An organic radical with 18 nuclei, in a field

An electron spin 1/2 has H = 200 Sᶻ + Σ A S·I (model values, MHz) with 2 × ²H (I = 1, A = 30), 9 × ¹H (I = 1/2, A = 4), 6 × ¹H (I = 1/2, A = −24) and 1 × ¹³C (I = 1/2, A = −60). Bound the lowest energy E at M = Sᶻ + Σ Iᶻ = −13/2, −1/2 and 11/2.

Bounds are rounded outwards (lower ones down, upper ones up), and the pieces' minima and the coefficients in Hψ/ψ are rounded down. Gains and percentages come from the printed bounds.

A star of bonds has no sign problem, so by Perron–Frobenius each group's total spin K is maximal in the lowest state, K = (2, 9/2, 3, 1/2). Give each a piece A S·K + βSᶻ − μm, with m = Sᶻ + Kᶻ. These sum to H − μM if Σβ = 200 + 3μ, and then E ≥ μM + the sum of their minima. Their lower Breit–Rabi levels are −A/4 − μm − ½√(A²(K+½)² + 2Aβm + β²), or AK/2 ± β/2 − μm in the stretched states m = ±(K+½). With μ = 0, β = (173, 27, 0, 0) gives E ≥ −120.554 − 23.322 − 36.000 − 15.000 = −194.876 at every M.

Barta's bound is E ≥ min Hψ/ψ for any ψ > 0, with the off-diagonal elements made negative. View a group as 2K qubits with n up, and take ψ = Π zⁿ. To the diagonal energy, flip-flops add −Σ|A|z(2K − n)/2 with the electron up, and −Σ|A|n/(2z) with it down.

M = −13/2. The basis state Sᶻ = −1/2, Kᶻ = (2, −9/2, −3, −1/2) gives E ≤ −(200 + 30×2 − 4×9/2 + 24×3 + 60×1/2)/2 = −172. With μ = −12.8 the minima are:
  A = 30, β = 224.8, at m = 1/2: −7.5 + 6.4 − ½√(75² + 6744 + 224.8²) ≥ −126.504
  A = 4, β = 8.53, at m = −4: −1 − 51.2 − ½√(20² − 272.96 + 8.53²) ≥ −59.268
  A = −24, β = −49.96, at m = −7/2 (stretched): −36 + 24.98 − 44.8 ≥ −55.820
  A = −60, β = −21.77, at m = −1 (stretched): −15 + 10.885 − 12.8 ≥ −16.915
So E ≥ −126.504 − 59.268 − 55.820 − 16.915 + 83.2 = −175.307. With z = (3.75, 0.118, 0.387, 0.755), Hψ/ψ is at least:
  electron up, Σn = 3: −165.638 + 71.25n₁ + 2.236n₂ − 7.356n₃ − 7.35n₄, least at (0, 0, 3, 0): −187.706
  electron down, Σn = 4: −112 − 19n₁ − 18.95n₂ − 19.008n₃ − 9.736n₄, least at (0, 0, 4, 0): −188.032
So E ≥ −188.032 by Barta. Diagonalizing 41 states certifies [−175.2909, −175.2908], with ⟨Kᶻ⟩ ≈ (1.96, −4.50, −2.98, −0.49).

M = −1/2. The basis state Sᶻ = −1/2, Kᶻ = (2, 3/2, −3, −1/2) gives E ≤ −(200 + 30×2 + 4×3/2 + 24×3 + 60×1/2)/2 = −184. With μ = −1.8 the minima are:
  A = 30, β = 149, at m = 3/2: −7.5 + 2.7 − ½√(75² + 13410 + 149²) ≥ −106.334
  A = 4, β = 60, at m = 1: −1 + 1.8 − ½√(20² + 480 + 60²) ≥ −32.667
  A = −24, β = −11, at m = −7/2 (stretched): −36 + 5.5 − 6.3 ≥ −36.800
  A = −60, β = −3.4, at m = −1 (stretched): −15 + 1.7 − 1.8 ≥ −15.100
So E ≥ −106.334 − 32.667 − 36.800 − 15.100 + 0.9 = −190.001. With z = (3, 2.8, 1, 1), Hψ/ψ is at least:
  electron up, Σn = 9: −220.4 + 60n₁ + 7.6n₂, least at (0, 2, 6, 1): −205.2
  electron down, Σn = 10: −112 − 20n₁ − 2.715n₂, least at (4, 6, 0, 0): −208.29
So E ≥ −208.29 by Barta. Diagonalizing 134 states certifies [−187.4314, −187.4313], with ⟨Kᶻ⟩ ≈ (1.96, 1.50, −2.98, −0.49).

M = 11/2. The basis state Sᶻ = −1/2, Kᶻ = (2, 9/2, 0, −1/2) gives E ≤ −(200 + 30×2 + 4×9/2 + 60×1/2)/2 = −154. With μ = 9 the minima are:
  A = 30, β = 68, at m = 3/2: −7.5 − 13.5 − ½√(75² + 6120 + 68²) ≥ −84.971
  A = 4, β = 7, at m = 4: −1 − 36 − ½√(20² + 224 + 7²) ≥ −49.972
  A = −24, β = 130, at m = −1/2: 6 + 4.5 − ½√(84² + 3120 + 130²) ≥ −71.774
  A = −60, β = 22, at m = −1 (stretched): −15 − 11 + 9 ≥ −17.000
So E ≥ −84.971 − 49.972 − 71.774 − 17.000 + 49.5 = −174.217. With z = (2.7, 23, 5, 1.5), Hψ/ψ is at least:
  electron up, Σn = 15: −869 + 55.5n₁ + 48n₂ + 48n₃ + 15n₄, least at (0, 9, 5, 1): −182
  electron down, Σn = 16: −112 − 20.556n₁ − 2.087n₂ + 9.6n₃ + 10n₄, least at (4, 9, 3, 0): −184.207
So E ≥ −184.207 by Barta. Diagonalizing 60 states certifies [−164.416, −164.415], with ⟨Kᶻ⟩ ≈ (1.94, 4.49, −0.04, −0.43).

Each bound's distance from the upper end of E's enclosure, relative to that end's gain below the basis state. The last two bounds optimize a log ψ that is quadratic in the n's:
M | gain | pieces | Barta | quadratic, lower | quadratic, upper
−13/2 | 3.2908 | 0.49% | 387% | −175.2919 (0.033%) | −175.2906 (<0.01%)
−1/2 | 3.4313 | 75% | 608% | −188.64 (35%) | −187.4236 (0.22%)
11/2 | 10.415 | 94% | 190% | −167.14 (26%) | −164.363 (0.50%)